Closed-form bounds for a C₂₃H₁₇ radical with four hexagons in the Hubbard model

The molecule is C₂₃H₁₇, with the SMILES [CH2]c1cc2ccc3ccccc3c2cc1C=Cc1ccccc1. Its 23 carbons, numbered in that order, have one π orbital each, and the 26 bonds are 1–2–…–23, 2–15, 4–13, 7–12 and 18–23. The Hamiltonian is H = −t Σ hᵢⱼ + U Σ nᵢ↑nᵢ↓, where hᵢⱼ = Σσ (c†ᵢσ cⱼσ + h.c.) hops along a bond. Here t = 1 and U = 8, so energies are in units of t.

We bracket E₀, the lowest energy of this finite lattice model with 23 π electrons, from the bond graph and its spectrum. Working figures are rounded, while bounds come from interval arithmetic.

Bounds are rounded outwards (lower ones down, upper ones up), and working figures to the nearest. Gaps and percentages come from the printed bounds, and a percentage after “at least” is rounded down.

The graph is bipartite, with the 12 atoms 1, 3, 5, 7, 9, 11, 13, 15, 17, 19, 21 and 23 on one sublattice and 11 on the other, so by Lieb's theorem the ground state has spin 1/2. Its adjacency matrix A has one zero eigenvalue, and the others are ±x, where y = x² solves y¹¹ − 26y¹⁰ + 289y⁹ − … − 212 = 0. So x = 2.4722, 2.1806, 2.0586, 1.6788, 1.4142 (twice), 1.1877, 1, 0.9317, 0.7649 and 0.4617. Dropping the repulsion gives E₀ ≥ −2Σx ≥ −31.130.

At half filling the repulsion equals 4Σ(nᵢ − 1)². Shared equally among each atom's bonds, it leaves 26 dimers, whose lowest states are singlets at w/2 − √(w²/4 + 4), with w the mean of 8/degree over the two ends.

degrees | bonds | w | energy ≥
1 and 3 | 1 | 16/3 | −0.6667
2 and 2 | 9 | 4 | −0.8285
2 and 3 | 12 | 10/3 | −0.9368
3 and 3 | 4 | 8/3 | −1.0704

These add up to −23.6464. Give each atom all of its repulsion and half of each hop. Its d neighbours act as one orbital with hopping √d/2, so that star's lowest energy is 2 − √(4 + d). With one of degree 1, 15 of degree 2 and seven of degree 3, E₀ ≥ −0.2361 − 15×0.4495 − 7×0.6458 = −11.4992.

Langer and Mattis's bound splits H − 46 by spin, into two copies of Tσ + 2Σsᵢ(nᵢσ − ½), where Tσ is one spin's hopping and sᵢ = 2nᵢ,−σ − 1 = ±1 is conserved. With s the diagonal matrix of those signs, each is at least −½tr√(A² + 4 − 2(As + sA)). Changing sign on one sublattice reverses only the last term, so by concavity it can be dropped:
E₀ ≥ 46 − tr√(A² + 4) ≈ 46 − 2(3.1799 + 2.9589 + 2.8702 + 2.6112 + 2×2.4495 + 2.3261 + 2.2361 + 2.2064 + 2.1413 + 2.0526) − 2 = −10.9634, and the certified bound is E₀ ≥ −10.964.

For upper bounds, let the two spins fill the negative levels of −A with opposite staggered potentials ±Δ. At Δ = 3.7, with ω = √(x² + Δ²), each eigenvalue ±x contributes −x²/ω to the hopping energy and Δ/ω to the total staggered moment.

x | eigenvalues | ω | x²/ω | Δ/ω
2.4722 | 2 | 4.4499 | 1.3735 | 0.8315
2.1806 | 2 | 4.2948 | 1.1072 | 0.8615
2.0586 | 2 | 4.2341 | 1.0009 | 0.8739
1.6788 | 2 | 4.0630 | 0.6937 | 0.9107
1.4142 | 4 | 3.9611 | 0.5049 | 0.9341
1.1877 | 2 | 3.8860 | 0.3630 | 0.9521
1.0000 | 2 | 3.8328 | 0.2609 | 0.9654
0.9317 | 2 | 3.8155 | 0.2275 | 0.9697
0.7649 | 2 | 3.7782 | 0.1549 | 0.9793
0.4617 | 2 | 3.7287 | 0.0572 | 0.9923
0.0000 | 1 | 3.7000 | 0.0000 | 1.0000

The hopping energy is −12.4972, and the moment per atom is m = 0.93083. Each atom's double occupancy is (1 − mᵢ²)/4, and uneven moments only lower the total, so this spin-density wave's repulsion is at most 46(1 − m²) ≈ 6.1436, and E₀ ≤ −6.353. A self-consistent unrestricted determinant reaches −6.363, with |n↑ − n↓| = 0.97 (1), 0.94 (3, 5, 6, 8, 9, 10, 11, 14, 16, 17, 19, 20, 21, 22, 23) and 0.91 (2, 4, 7, 12, 13, 15, 18) on the atoms in brackets.

A product of singlets puts the six-electron ground state on the hexagons {2, 3, 4, 13, 14, 15}, {7, 8, 9, 10, 11, 12} and {18, 19, 20, 21, 22, 23} (at most −2.0481 each) and the two-electron one on 5–6 and 16–17 (4 − √20 = −0.4721 each), and leaves one electron on atom 1. The other six bonds average to zero, so E₀ ≤ −7.088.

With the product of singlets, −10.964 ≤ E₀ ≤ −7.088, a gap of 55% of that state's binding energy from separate atoms. A matrix-product state of bond dimension 200 reaches −8.226, so at least 29% of that gap is on the upper side. Redoing the closed-form constructions at other U gives:

U | E₀ ≥ | ≤ spin-density wave | ≤ product of singlets | gap to the best of these
0.5 | −28.531 | −28.259 | −25.356 | 0.96%
1 | −26.224 | −25.397 | −22.926 | 3.3%
2 | −22.377 | −19.753 | −18.700 | 13%
4 | −16.934 | −11.952 | −12.662 | 34%
16 | −6.164 | −3.230 | −3.673 | 68%